Building a superpotential for a power-law potential, one function at a time

In the continuum in three dimensions, H = −∇² + V(r) (ħ = 1, mass ½), with V(r) = r. Bound the lowest level E with ℓ = 0 and with ℓ = 1 by factorizing H. Errors are relative to the kinetic energy.

Bounds are rounded outwards (lower ones down, upper ones up). Errors come from the printed numbers, unless stated otherwise.

For ℓ = 0 and any φ(r), let A = d/dr − 1/r + φ. On reduced radial functions H = A†A + L, where L = V + φ′ + 2φ/r − φ², so E ≥ inf L (Barta), as A†A ≥ 0. If the solution of Au = 0 has a finite norm and energy, it gives the upper bound ⟨L⟩. Maximizing inf L is a convex problem. Of 32 candidate terms, each step adds the one that does best and can be rounded and proved in interval arithmetic, with near ties going to the shorter formula. A few of the others, picked by rank, are compared with it, using unrounded and uncertified optima. The tables give each step's bounds, L at a few radii, and the time to round and prove the lower bound. Errors are measured from the middle of the node count's interval.

1. Alone, r e^(−0.2r) leaves an error of 7.0%. Using r/√(4 + r²) instead would make it 2.3 times as large, and using √r instead would make it 2.7 times as large. With φ = 0.762r e^(−0.2r), L = r + 2.286e^(−0.2r) − 0.1524r e^(−0.2r) − 0.580644r²e^(−0.4r) ≥ 2.284, tightest at r ≈ 0 and 2.0.
2. Adding r/√(4 + r²) removes 76% of the error. That gain would be 40% as large with r e^(−4r²), 36% with √(1 + r) and 28% with r/(0.25 + r²). With φ = 1.4r e^(−0.2r) − 1.21r/√(4 + r²), L = r + 4.2e^(−0.2r) − 0.28r e^(−0.2r) − 3.63/√(4 + r²) − 1.96r²e^(−0.4r) + 3.388r²e^(−0.2r)/√(4 + r²) − 1.4641r²/(4 + r²) + 1.21r²/(4 + r²)^(3/2) ≥ 2.325, tightest at r ≈ 0.76 and 2.2.
3. Adding r e^(−4r²) removes 7.6% of the error. That gain would be 29% as large with r/√(1 + r²), under 1% with e^(−r) and under 1% with a constant. With φ = 1.4r e^(−0.2r) − 1.211r/√(4 + r²) − 0.01r e^(−4r²), φ′ = 0.28(5 − r)e^(−0.2r) − 4.844/(4 + r²)^(3/2) + 0.01(8r² − 1)e^(−4r²) and L ≥ 2.326, tightest at r ≈ 0.76 and 2.2.

A validated node count gives 2.3381 < E < 2.3382, with a kinetic energy near 0.779.
step | lower | error | upper | error | L(0.2) | L(0.84) | L(1.5) | L(2.3) | L(4) | time
1 | 2.284 | 7.0% | u ∉ L² | – | 2.346 | 2.371 | 2.307 | 2.298 | 2.878 | 10 ms
2 | 2.325 | 1.7% | u ∉ L² | – | 2.359 | 2.326 | 2.334 | 2.326 | 2.732 | 50 ms
3 | 2.326 | 1.6% | u ∉ L² | – | 2.336 | 2.327 | 2.334 | 2.327 | 2.734 | 90 ms

Refitting without one term multiplies the final unrounded error by 6.5 (r e^(−0.2r)), 3.3 (r/√(4 + r²)) and 1.1 (r e^(−4r²)). At step 3 the dual optimum (uncertified), the lowest-energy distribution that these terms can't rule out, puts probabilities 0.08, 0.34 and 0.58 at r ≈ 0.38, 0.75 and 2.2. Its ⟨r⟩ ≈ 1.56 and ⟨V⟩ ≈ 1.56 compare with the true 1.56 and 1.56.

For ℓ = 1, L = V + φ′ + 4φ/r − φ².

1. Alone, √r leaves an error of 11%. Using r/√(4 + r²) instead would make it 1.2 times as large, and using √(0.5 + r) instead would make it 1.4 times as large. With φ = 0.7√r, L = 3.15/√r + 0.51r ≥ 3.24, tightest at r ≈ 2.1. Here u = r² exp(−7r^(3/2)/15).
2. Adding r e^(−0.1r) removes 95% of the error. That gain would be 99% as large with r e^(−0.01r²). With φ = 0.11√r + 0.4882r e^(−0.1r), L = 0.495/√r + 0.9879r + 2.441e^(−0.1r) − 0.04882r e^(−0.1r) − 0.107404r^(3/2) e^(−0.1r) − 0.23833924r²e^(−0.2r) ≥ 3.3546, tightest at r ≈ 1.1 and 2.5. Here u = r² exp(−11r^(3/2)/150 + 48.82e^(−0.1r) + 4.882r e^(−0.1r)).
3. Adding r/√(0.25 + r²) removes 57% of the error. That gain would be 54% as large with r/(100 + r²). With φ = √r + 0.035r e^(−0.1r) − 0.5278r/√(0.25 + r²), φ′ = 0.5/√r + 0.0035(10 − r)e^(−0.1r) − 1.0556/(1 + 4r²)^(3/2) and L ≥ 3.3584, tightest at r ≈ 1.1 and 2.7.

A validated node count gives 3.3612545 < E < 3.3612546, with a kinetic energy near 1.12.
step | lower | error | upper | error | L(0.6) | L(1.4) | L(2.2) | L(3) | L(5) | time
1 | 3.24 | 11% | 3.3695 | 0.74% | 4.37 | 3.38 | 3.25 | 3.35 | 3.96 | 6 ms
2 | 3.3546 | 0.59% | 3.36149 | 0.021% | 3.3799 | 3.3564 | 3.3557 | 3.3587 | 3.573 | 30 ms
3 | 3.3584 | 0.25% | 3.361281 | 0.0024% | 3.4410 | 3.3597 | 3.3593 | 3.3590 | 3.3852 | 70 ms

At step 3 the dual optimum (uncertified), the lowest-energy distribution that these terms can't rule out, puts probabilities 0.266 and 0.734 at r ≈ 1.13 and 2.64. Its ⟨r⟩ ≈ 2.24 and ⟨V⟩ ≈ 2.24 compare with the true 2.24 and 2.24.